Density-matrix bounds for HSiO as the Si–O bond stretches, (7e, 7o)

The model geometry is Cs, with these bond lengths in Å: Si–O 1.54; Si–H 1.54. Angle: H–Si–O 119°. From there Si–O is set to r = 1.3, 1.54, 1.8, 2.2, 2.6, 3.1 and 3.9 Å, the pieces moving rigidly. At each point H is the Coulomb Hamiltonian of 7 electrons in the 7 natural orbitals of a ²A′ CASSCF/cc-pVDZ solution, with 8 inner orbitals (6 a′, 2 a″) kept full. This finite model is defined by its integrals in double precision, and its lower bounds say nothing about the continuum.

Orbitals at 1.54 Å (Cs labels; main atomic weights; outer means beyond the valence shells):
1 (a′): σ(Si–H); H 1s 42%, Si 3s 32%
2 (a′): σ(Si–O); O 2p 73%, Si 3p 14%
3 (a′): in-plane π(Si–O); O 2p 66%, Si 3p 20%
4 (a′): mixed; Si 3p 34%, O 2p 24%, Si 3s 24%
5 (a′): partly outer
6 (a′): σ*(Si–O); Si 3p 41%, O 2p 12%, non-valence 31%
7 (a″): π*(Si–O); Si 3p 71%, O 2p 10%, non-valence 19%

E(r) is H's lowest doublet eigenvalue, in millihartree (mEh) from −364.305 hartree. The correlation energy will mean its depth below Φ, the high-spin determinant of these orbitals with most weight in that state. How do the lower bounds hold up along this path, and what do they prove about its shape?

Energy bounds are rounded outwards (lower ones down, upper ones up). The gaps and percentages that follow come from the printed numbers.

⟨H⟩ is linear in the one- and two-electron density matrices (the moments), so its minimum under conditions that every state obeys is a lower bound, here certified in interval arithmetic. The minimizing moments are called the optimum. With annihilators a, occupations n = a†a and their total N, ⟨B†B⟩ ≥ 0 for any linear combination B of monomials aa (D), a†a† (Q) or a†a (G). For aaa (T1) or a†aa (T2), the three-electron terms cancel in ⟨B†B + BB†⟩ ≥ 0. With S_z = S = 1/2, the sum rules are ⟨X(N↑ − 4)⟩ = ⟨X(N↓ − 3)⟩ = ⟨XS₊⟩ = 0 for X = 1 or a†a.

Full CI gives the trial state Ψ (²A′), which is numerically exact, so the gaps below are the lower bounds' own slack.
r | natural occupations | weight of Φ | correlation energy | E ≤
1.3 Å | 1.99 1.98 1.98 1.00 0.02 0.01 0.01 | 0.97 | 53.5 | 26.147
1.54 Å | 1.99 1.97 1.96 1.00 0.03 0.03 0.02 | 0.96 | 69.4 | −69.274
1.8 Å | 1.98 1.97 1.92 1.00 0.07 0.04 0.03 | 0.92 | 71.2 | −46.294
2.2 Å | 1.98 1.93 1.89 1.00 0.09 0.08 0.03 | 0.90 | 77.1 | 2.804
2.6 Å | 1.98 1.93 1.71 1.00 0.29 0.08 0.03 | 0.79 | 111 | 39.149
3.1 Å | 1.98 1.93 1.36 1.00 0.64 0.07 0.03 | 0.57 | 175 | 54.113
3.9 Å | 1.98 1.93 1.12 1.00 0.88 0.06 0.03 | 0.42 | 245 | 57.904
At 3.1 Å and 3.9 Å, Φ is a poor reference. It may lie well above the Hartree–Fock determinant, which would make the relative gaps there look smaller.

Lower bounds, with each gap as a share of the correlation energy:
r | DQ | DQG | DQG+T1 | DQG+T1+T2
1.3 Å | −97.7 (231%) | 22.01 (7.7%) | 24.981 (2.2%) | 26.059 (0.16%)
1.54 Å | −254.9 (267%) | −75.76 (9.3%) | −71.50 (3.2%) | −69.488 (0.31%)
1.8 Å | −335 (405%) | −58.34 (17%) | −50.55 (6.0%) | −46.599 (0.43%)
2.2 Å | −480 (626%) | −6.79 (12%) | −0.20 (3.9%) | 2.683 (0.16%)
2.6 Å | −578 (556%) | 28.63 (9.5%) | 36.23 (2.6%) | 39.025 (0.11%)
3.1 Å | −632 (392%) | 44.05 (5.8%) | 51.69 (1.4%) | 53.986 (0.073%)
3.9 Å | −692 (306%) | 48.75 (3.7%) | 56.021 (0.77%) | 57.830 (0.030%)
mean seconds | 0.8 | 1.3 | 2.4 | 16

Next is the DQG optimum, uncertified. An eigenvalue is the least value of a condition's mean square over B with coefficients of norm 1 (– if above −10⁻⁵).
r | DQG gap | largest difference from Ψ's occupations | T1 eigenvalue | T2 eigenvalue | gap closed by T1
1.3 Å | 4.137 | 0.0053 | −0.0042 | −0.0063 | 72%
1.54 Å | 6.486 | 0.011 | −0.0051 | −0.0089 | 66%
1.8 Å | 12.046 | 0.025 | −0.0093 | −0.016 | 65%
2.2 Å | 9.594 | 0.028 | −0.014 | −0.021 | 69%
2.6 Å | 10.519 | 0.037 | −0.025 | −0.035 | 72%
3.1 Å | 10.063 | 0.038 | −0.032 | −0.040 | 76%
3.9 Å | 9.154 | 0.036 | −0.031 | −0.039 | 79%

At 1.54 Å, Ψ has the leading weights |2221000⟩ 0.957, |2211010⟩ 0.0037, |2111110⟩ 0.0034 (digits are occupations of that point's natural orbitals, in order). The DQG optimum violates T1, for example on orbitals 1 [σ(Si–H)], 5 [partly outer] and 7 [π*(Si–O)]. For B = a₇↓a₅↑a₁↓ (braces are anticommutators), {B†, B} = n₁↓n₅↑n₇↓ + (1−n₁↓)(1−n₅↑)(1−n₇↓) = 1 − n₁↓ − n₅↑ − n₇↓ + n₁↓n₅↑ + n₁↓n₇↓ + n₅↑n₇↓ has the mean 0.001 in Ψ, but −0.002 in that optimum. Alone, this inequality gives E ≥ −75.70, closing 0.9% of the gap.

That optimum also violates T2, for example on orbitals 1 [σ(Si–H)], 2 [σ(Si–O)], 3 [in-plane π(Si–O)] and 7 [π*(Si–O)]. Take B₁ = a†₂↓a₇↑a₃↓ and B₂ = a†₂↓a₇↑a₁↓.
rounded mean of | Ψ | DQG
{B₁†, B₁} = (1−n₂↓)n₃↓n₇↑ + n₂↓(1−n₃↓)(1−n₇↑) = n₂↓ − n₂↓n₃↓ − n₂↓n₇↑ + n₃↓n₇↑ | 0.0174 | 0.0242
{B₂†, B₂} = n₁↓(1−n₂↓)n₇↑ + (1−n₁↓)n₂↓(1−n₇↑) | 0.0019 | 0.0001
{B₁†, B₂} = [(1−n₂↓)n₇↑ − n₂↓(1−n₇↑)]a†₃↓a₁↓ = −(n₂↓ − n₇↑)a†₃↓a₁↓ | 0.0033 | 0.0059
In the last column the cross term's size exceeds the Cauchy–Schwarz limit √(0.0242×0.0001) = 0.0016. For B = B₁ − 3B₂, ⟨B†B + BB†⟩ = 0.0242 + 9×0.0001 − 6×0.0059 = −0.0103, against 0.0147 in Ψ. Alone, this 2×2 block gains next to nothing.

At 1.8 Å, where the DQG gap is largest in mEh, Ψ has the leading weights |2221000⟩ 0.925, |2201200⟩ 0.024, |2021020⟩ 0.0053. The DQG optimum violates T1, for example on orbitals 1 [σ(Si–H)], 3 [in-plane π(Si–O)], 5 [Si 3pπ] and 6 [σ*(Si–O, Si–H)]. Take B₁ = a₆↓a₅↓a₃↓ and B₂ = a₆↓a₅↓a₁↓.
rounded mean of | Ψ | DQG
{B₁†, B₁} = n₃↓n₅↓n₆↓ + (1−n₃↓)(1−n₅↓)(1−n₆↓) = 1 − n₃↓ − n₅↓ − n₆↓ + n₃↓n₅↓ + n₃↓n₆↓ + n₅↓n₆↓ | 0.0120 | 0.0251
{B₂†, B₂} = n₁↓n₅↓n₆↓ + (1−n₁↓)(1−n₅↓)(1−n₆↓) | 0.0055 | −0.0002
{B₁†, B₂} = [n₅↓n₆↓ − (1−n₅↓)(1−n₆↓)]a†₃↓a₁↓ = −(1 − n₅↓ − n₆↓)a†₃↓a₁↓ | −0.0051 | −0.0092
The last column's −0.0002 for B₂ is already impossible, and the cross term makes it worse. For B = B₁ + 2B₂, ⟨B†B + BB†⟩ = 0.0251 − 4×0.0002 − 4×0.0092 = −0.0125, against 0.0136 in Ψ. Alone, this 2×2 block gives E ≥ −58.29, closing 0.4% of the gap.

That optimum also violates T2, for example on orbitals 3 [in-plane π(Si–O)], 4 [on O], 5 [Si 3pπ] and 7 [σ*(Si–O, Si–H)]. Take B₁ = a†₃↑a₇↓a₅↑, B₂ = a†₄↑a₅↑a₄↓ and B₃ = a†₇↑a₅↑a₃↓.
rounded mean of | Ψ | DQG
{B₁†, B₁} = (1−n₃↑)n₅↑n₇↓ + n₃↑(1−n₅↑)(1−n₇↓) = n₃↑ − n₃↑n₅↑ − n₃↑n₇↓ + n₅↑n₇↓ | 0.9524 | 0.9451
{B₂†, B₂} = (1−n₄↑)n₄↓n₅↑ + n₄↑(1−n₄↓)(1−n₅↑) | 0.9482 | 0.9435
{B₃†, B₃} = n₃↓n₅↑(1−n₇↑) + (1−n₃↓)(1−n₅↑)n₇↑ | 0.0073 | 0.0033
{B₁†, B₂} = [n₅↑ + (1−n₅↑)]a†₄↑a†₇↓a₄↓a₃↑ = a†₄↑a†₇↓a₄↓a₃↑ | 0.0028 | 0.0035
{B₁†, B₃} = [n₅↑ + (1−n₅↑)]a†₇↑a†₇↓a₃↓a₃↑ = a†₇↑a†₇↓a₃↓a₃↑ | −0.0341 | −0.0541
{B₂†, B₃} = −[n₅↑ + (1−n₅↑)]a†₄↓a†₇↑a₄↑a₃↓ = −a†₄↓a†₇↑a₄↑a₃↓ | −0.0534 | −0.0646
For B = B₁ + B₂ + 11B₃, the last column gives ⟨B†B + BB†⟩ = 0.9451 + 0.9435 + 121×0.0033 + 2×0.0035 − 22×0.0541 − 22×0.0646 = −0.3165, against 0.8645 in Ψ. Alone, this 3×3 block gives E ≥ −58.31, closing 0.2% of the gap.

At 3.9 Å, Ψ has the leading weights |2221000⟩ 0.419, |2201200⟩ 0.307, |2211100⟩ 0.228. The DQG optimum violates T1, for example on orbitals 2 [on Si], 3 [σ(Si–O)], 5 [σ*(Si–O)] and 6 [Si 3pπ]. Take B₁ = a₆↑a₃↓a₂↑ and B₂ = a₆↓a₅↑a₂↑.
rounded mean of | Ψ | DQG
{B₁†, B₁} = n₂↑n₃↓n₆↑ + (1−n₂↑)(1−n₃↓)(1−n₆↑) = 1 − n₂↑ − n₃↓ − n₆↑ + n₂↑n₃↓ + n₂↑n₆↑ + n₃↓n₆↑ | 0.003 | 0.011
{B₂†, B₂} = n₂↑n₅↑n₆↓ + (1−n₂↑)(1−n₅↑)(1−n₆↓) | 0.002 | −0.001
{B₁†, B₂} = [n₂↑ + (1−n₂↑)]a†₃↓a†₆↑a₆↓a₅↑ = a†₃↓a†₆↑a₆↓a₅↑ | 0.000 | 0.018
The last column's −0.001 for B₂ is already impossible, and the cross term makes it worse. For B = B₁ − B₂, ⟨B†B + BB†⟩ = 0.011 − 0.001 − 2×0.018 = −0.026, against 0.005 in Ψ. Alone, this 2×2 block, the better of two tried, gives E ≥ 48.95, closing 2.2% of the gap.

One point's lower bound and another's upper bound enclose E(3.9 Å) − E(1.54 Å), which the trial energies put at 127.178.
conditions | at least | at most | width over that
DQG | 48.75 − (−69.274) = 118.024 | 57.904 − (−75.76) = 133.664 | 12%
DQG+T1 | 56.021 − (−69.274) = 125.295 | 57.904 − (−71.50) = 129.404 | 3.2%
DQG+T1+T2 | 57.830 − (−69.274) = 127.104 | 57.904 − (−69.488) = 127.392 | 0.23%
DQG proves that 1.54 Å is the lowest of these points in this orbital space, whereas DQ cannot rule out 1.3 Å, 1.8 Å, 2.2 Å, 2.6 Å, 3.1 Å or 3.9 Å.